A wire network of five cells at flux 3/8 per square

· 1 2 2
3 3 4 ·
5 4 4 ·

Equal digits mark the unit squares of one cell, and thin wires follow the cells' outlines. With f = 3/8 flux quanta per square, bound the lowest eigenvalue λ of (−i d/ds − a)², where a is the vector potential along a wire and junctions are Kirchhoff. In a superconductor, λ sets the Little–Parks shift of Tc.

Bounds are rounded outwards (lower ones down, upper ones up). Percentages come from the printed bounds.

From the picture's lower left corner, the junctions are at A(2, 3), B(1, 2), C(2, 2), D(3, 2), E(0, 1), F(1, 1), G(1, 0). A ring of length P whose flux is δ from an integer costs at least (2πδ/P)². Share out each wire's kinetic energy among rings:

cells enclosed | wires | P | flux | level | share | share×level ≥
1 | AB AC BC | 4 | 3/8 | 9π²/256 | 1/6 | 0.0578
2 | AC AD CD | 6 | 3/4 | π²/144 | 1/2 | 0.0342
3 | BC BE CF EF | 6 | 3/4 | π²/144 | 1/3 | 0.0228
4 | CD CF DG FG | 8 | 9/8 | π²/1024 | 1/6 | 0.0016
5 | EF EG FG | 4 | 3/8 | 9π²/256 | 1/6 | 0.0578
4, 5 | CD CF DG EF EG | 10 | 3/2 | π²/100 | 1/3 | 0.0328
1, 3, 5 | AB AC BE CF EG FG | 10 | 3/2 | π²/100 | 1/6 | 0.0164
2, 3, 4 | AC AD BC BE DG EF FG | 14 | 21/8 | 9π²/3136 | 1/6 | 0.0047
1, 2, 3, 4, 5 | AB AD BE DG EG | 14 | 27/8 | 9π²/3136 | 1/3 | 0.0094

No wire's shares may exceed 1 in all, and each wire collects share×level from every ring through it. The phase θ is for later.

wire | cells beside it | ℓ | θ = 2πf∫x dy | share used | cost per probability
AB | 1 | 2 | −3π/4 | 2/3 | 0.0578 + 0.0164 + 0.0094 = 0.0836
AC | 1, 2 | 1 | −3π/2 | 1 | 0.0578 + 0.0342 + 0.0164 + 0.0047 = 0.1131
AD | 2 | 4 | −3π | 1 | 0.0342 + 0.0047 + 0.0094 = 0.0483
BC | 1, 3 | 1 | 0 | 2/3 | 0.0578 + 0.0228 + 0.0047 = 0.0853
BE | 3 | 2 | 0 | 1 | 0.0228 + 0.0164 + 0.0047 + 0.0094 = 0.0533
CD | 2, 4 | 1 | 0 | 1 | 0.0342 + 0.0016 + 0.0328 = 0.0686
CF | 3, 4 | 2 | −3π/2 | 1 | 0.0228 + 0.0016 + 0.0328 + 0.0164 = 0.0736
DG | 4 | 4 | −9π/2 | 1 | 0.0016 + 0.0328 + 0.0047 + 0.0094 = 0.0485
EF | 3, 5 | 1 | 0 | 1 | 0.0228 + 0.0578 + 0.0328 + 0.0047 = 0.1181
EG | 5 | 2 | 0 | 1 | 0.0578 + 0.0328 + 0.0164 + 0.0094 = 0.1164
FG | 4, 5 | 1 | −3π/4 | 2/3 | 0.0016 + 0.0578 + 0.0164 + 0.0047 = 0.0805

The cheapest wire bounds the whole, so λ ≥ 0.0483, set by AD. From above, London's trial state has constant modulus. If its phase winds (0, 1, 1, 1, 0) times around the cells, its loop currents 2πj obey Kirchhoff's equations, with lengths as resistances and winding − flux as the source:

4j₁ − j₂ − j₃ = −3/8
−j₁ + 6j₂ − j₄ = 1 − 3/4
−j₁ + 6j₃ − 2j₄ − j₅ = 1 − 3/4
−j₂ − 2j₃ + 8j₄ − j₅ = 1 − 9/8
−j₃ − j₄ + 4j₅ = −3/8

Thus j ≈ (−0.08741, 0.02300, 0.00236, −0.02457, −0.09930), and Σj×(right side) ≈ 0.07943. Times 4π², over the total length 21, this gives λ ≤ 0.1494. The windings (0, 1, 1, 1, 1) give the next-lowest value, 0.3031.

Solving on each wire gives an exact count. The levels below k² number Σ⌊kℓ/π⌋ plus the negative pivots of the Hermitian matrix with diagonal Σ cot kℓ and off-diagonals −Σexp(iθ)/sin kℓ.

Here every kℓ is below π, so only the pivots count.

k | pivots, A to G | count
0.3458 | 4.17, 4.60, 6.30, 1.26, 4.35, 3.51, 0.0022 | 0
0.3459 | 4.17, 4.60, 6.29, 1.26, 4.35, 3.51, −0.0038 | 1

The count gives 0.119577 ≤ λ ≤ 0.119647. The rings reach 40% of that upper bound, and London's exceeds it by 25%.

The three methods at this and other fields:

flux f | rings' bound, best shares | λ | London's bound | windings
1/20 | 0.0173 | 0.0277 to 0.0278 | 0.0282 | (0, 0, 0, 0, 0)
1/10 | 0.0504 | 0.0995 to 0.0996 | 0.113 | (0, 0, 0, 0, 0)
1/5 | 0.0663 | 0.151 to 0.152 | 0.198 | (0, 0, 0, 1, 0)
3/10 | 0.0689 | 0.135 to 0.136 | 0.154 | (0, 1, 1, 1, 0)
3/8 | 0.0520 | 0.119577 to 0.119647 | 0.150 | (0, 1, 1, 1, 0)
2/5 | 0.0390 | 0.128 to 0.129 | 0.177 | (0, 1, 1, 1, 0)
1/2 | 0.0964 | 0.146 to 0.147 | 0.280 | (0, 1, 1, 2, 0)